Mean-field theory and entanglement in the XY model in a field on an open chain of five sites

Each site has a spin ½ with Pauli matrices X, Y, Z, and a string is a product of these. Is the lowest energy of a product of single-site states also a lower bound on the lowest eigenvalue E₀?
  (a) H = −X₁X₂ − X₂X₃ − X₃X₄ − X₄X₅ − 2Y₁Y₂ − 2Y₂Y₃ − 2Y₃Y₄ − 2Y₄Y₅ − X₁ − X₂ − X₃ − X₄ − X₅
  (b) H = −X₁X₂ − 2X₂X₃ − 2X₃X₄ − X₄X₅ − 2Y₁Y₂ − Y₂Y₃ − Y₃Y₄ − 2Y₄Y₅ − 4X₁ − 4X₂ − 5X₃ − 4X₄ − 4X₅

Bounds are rounded outwards (lower ones down, upper ones up). Percentages come from the rounded numbers as printed.

(a) Such a product, with Bloch vectors (xᵢ, yᵢ, zᵢ), has the energy E = −x₁x₂ − x₂x₃ − x₃x₄ − x₄x₅ − 2y₁y₂ − 2y₂y₃ − 2y₃y₄ − 2y₄y₅ − x₁ − x₂ − x₃ − x₄ − x₅. Each vector has length at most 1, so with one Lagrange multiplier for each site,
  L = 3(x₁² + y₁²) + 4(x₂² + y₂²) + 4(x₃² + y₃²) + 4(x₄² + y₄²) + 3(x₅² + y₅²) ≤ 18,
and completing the squares gives
  2E + L + 5/2 = (1/3)(3y₁ − 2y₂)² + (1/3)(−2y₄ + 3y₅)² + (1/6)(4y₂ − 3y₃)² + (1/6)(−3y₃ + 4y₄)² + y₃² + (1/3)(3x₁ − x₂ − 1)² + (1/3)(−x₄ + 3x₅ − 1)² + (1/33)(11x₂ − 3x₃ − 4)² + (1/33)(−3x₃ + 11x₄ − 4)² + (19/22)(2x₃ − 1)².
So every product of single-site states, and every mixture of them, has E ≥ −(18 + 5/2)/2 = −41/4 = −10.25.

Now allow entanglement, and start from the state with X₁ = X₂ = X₃ = X₄ = X₅ = 1. With c = cos θ and s = sin θ, U = exp(iθG/2) has U†PU = cP + i·sPG if P anticommutes with G. Apply U in turn for
  G = Y₄Z₅, c₁ = 4/5, s₁ = −3/5
  G = Y₁Z₂, c₂ = 4/5, s₂ = −3/5
  G = Z₃Y₄, c₃ = 15/17, s₃ = −8/17
  G = Y₂Z₃, c₄ = 12/13, s₄ = −5/13
Only products of the fixed strings have nonzero means in the starting state, so ⟨X₁X₂⟩ = c₄ = 12/13, ⟨X₂X₃⟩ = c₂c₃ = 12/17, ⟨X₃X₄⟩ = c₁c₄ = 48/65, ⟨X₄X₅⟩ = c₃ = 15/17, ⟨Y₁Y₂⟩ = −s₂ = 3/5, ⟨Y₂Y₃⟩ = −c₃s₄ = 75/221, ⟨Y₃Y₄⟩ = −s₃c₄ = 96/221, ⟨Y₄Y₅⟩ = −s₁ = 3/5, ⟨X₁⟩ = c₂ = 4/5, ⟨X₂⟩ = c₂c₄ = 48/65, ⟨X₃⟩ = c₃c₄ = 180/221, ⟨X₄⟩ = c₁c₃ = 12/17, ⟨X₅⟩ = c₁ = 4/5. This gives ⟨H⟩ = −12/13 − 12/17 − 48/65 − 15/17 − 2·(3/5) − 2·(75/221) − 2·(96/221) − 2·(3/5) − 4/5 − 48/65 − 180/221 − 12/17 − 4/5 ≤ −11.0561. That is 7.9% deeper than the bound on products. So mean-field theory gives no lower bound, and every ground state is entangled.

On any set of mutually anticommuting strings P, Σ⟨P⟩² ≤ 1, because the operator Σ⟨P⟩P has the mean Σ⟨P⟩² and squares to that same number. These inequalities can be added with weights. The weighted sets
  4 × {Y₁Y₂, X₁}
  4 × {Y₁Y₂, X₂}
  1 × {X₂X₃, Y₁Y₂}
  4 × {X₁X₂, Y₂Y₃}
  4 × {Y₂Y₃, X₃}
  1 × {X₃X₄, Y₂Y₃}
  3 × {X₂X₃, Y₃Y₄}
  2 × {Y₃Y₄, X₄}
  4 × {X₄X₅, Y₃Y₄}
  3 × {X₃X₄, Y₄Y₅}
  2 × {Y₄Y₅, X₄}
  4 × {Y₄Y₅, X₅}
add up to 4⟨X₁X₂⟩² + 4⟨X₂X₃⟩² + 4⟨X₃X₄⟩² + 4⟨X₄X₅⟩² + 9⟨Y₁Y₂⟩² + 9⟨Y₂Y₃⟩² + 9⟨Y₃Y₄⟩² + 9⟨Y₄Y₅⟩² + 4⟨X₁⟩² + 4⟨X₂⟩² + 4⟨X₃⟩² + 4⟨X₄⟩² + 4⟨X₅⟩² ≤ 36. By Cauchy–Schwarz, with each squared coupling divided by its coefficient in that sum,
  ⟨H⟩² ≤ 36·(1/4 + 1/4 + 1/4 + 1/4 + 4/9 + 4/9 + 4/9 + 4/9 + 1/4 + 1/4 + 1/4 + 1/4 + 1/4) = 145,
so all states have ⟨H⟩ ≥ −√145 ≥ −12.0416.

Hence −12.0416 ≤ E₀ ≤ −11.0561, a gap of 8.9% of the trial energy's depth below the spectrum's mean (at 0). Numerically (uncertified) E₀ ≈ −11.2959, so the lower bound has 76% of the slack.

(b) Here E = −x₁x₂ − 2x₂x₃ − 2x₃x₄ − x₄x₅ − 2y₁y₂ − y₂y₃ − y₃y₄ − 2y₄y₅ − 4x₁ − 4x₂ − 5x₃ − 4x₄ − 4x₅. With
  L = 5(x₁² + y₁²) + 7(x₂² + y₂²) + 9(x₃² + y₃²) + 7(x₄² + y₄²) + 5(x₅² + y₅²) ≤ 33,
we have
  2E + L + 21 = (1/5)(5y₁ − 2y₂)² + (1/5)(−2y₄ + 5y₅)² + (1/155)(31y₂ − 5y₃)² + (1/155)(−5y₃ + 31y₄)² + (269/31)y₃² + (1/5)(5x₁ − x₂ − 4)² + (1/5)(−x₄ + 5x₅ − 4)² + (2/85)(17x₂ − 5x₃ − 12)² + (2/85)(−5x₃ + 17x₄ − 12)² + (133/17)(x₃ − 1)².
So every product of single-site states has E ≥ −(33 + 21)/2 = −27.

Now allow entanglement, and take these blocks side by side (unnormalized, with Z = 1 on ↑):
  4|↑↑⟩ + 5|↑↓⟩ + 5|↓↑⟩ + 4|↓↓⟩ on sites 1 and 2, with ⟨X₁⟩ = ⟨X₂⟩ = 40/41, ⟨Y₂⟩ = 0, ⟨X₁X₂⟩ = 1, ⟨Y₁Y₂⟩ = 9/41
  |↑⟩ + |↓⟩ on site 3, with ⟨X₃⟩ = 1, ⟨Y₃⟩ = 0
  4|↑↑⟩ + 5|↑↓⟩ + 5|↓↑⟩ + 4|↓↓⟩ on sites 4 and 5, with ⟨X₄⟩ = ⟨X₅⟩ = 40/41, ⟨Y₄⟩ = 0, ⟨X₄X₅⟩ = 1, ⟨Y₄Y₅⟩ = 9/41
A term's mean is the product of its parts' means in the blocks. This gives ⟨H⟩ = −1 − 2·(40/41) − 2·(40/41) − 1 − 2·(9/41) − 2·(9/41) − 4·(40/41) − 4·(40/41) − 5 − 4·(40/41) − 4·(40/41) = −1123/41 ≤ −27.3902. That is 1.4% deeper than the bound on products, so the ground state is entangled.

The weighted sets
  4 × {Y₁Y₂, X₁}
  4 × {Y₁Y₂, X₂}
  1 × {X₂X₃, Y₁Y₂}
  1 × {X₁X₂, Y₂Y₃}
  4 × {Y₂Y₃, X₃}
  1 × {X₂X₃, Y₃Y₄}
  1 × {Y₃Y₄, X₃}
  1 × {Y₃Y₄, X₄}
  1 × {X₄X₅, Y₃Y₄}
  2 × {X₃X₄, Y₄Y₅}
  3 × {Y₄Y₅, X₄}
  4 × {Y₄Y₅, X₅}
add up to ⟨X₁X₂⟩² + 2⟨X₂X₃⟩² + 2⟨X₃X₄⟩² + ⟨X₄X₅⟩² + 9⟨Y₁Y₂⟩² + 5⟨Y₂Y₃⟩² + 4⟨Y₃Y₄⟩² + 9⟨Y₄Y₅⟩² + 4⟨X₁⟩² + 4⟨X₂⟩² + 5⟨X₃⟩² + 4⟨X₄⟩² + 4⟨X₅⟩² ≤ 27. By Cauchy–Schwarz,
  ⟨H⟩² ≤ 27·(1 + 4/2 + 4/2 + 1 + 4/9 + 1/5 + 1/4 + 4/9 + 16/4 + 16/4 + 25/5 + 16/4 + 16/4) = 15303/20,
so all states have ⟨H⟩ ≥ −27.6614.

Hence −27.6614 ≤ E₀ ≤ −27.3902, a gap of 0.99% of the trial energy's depth below the spectrum's mean (at 0). Numerically E₀ ≈ −27.4806, so the lower bound has 67% of the slack.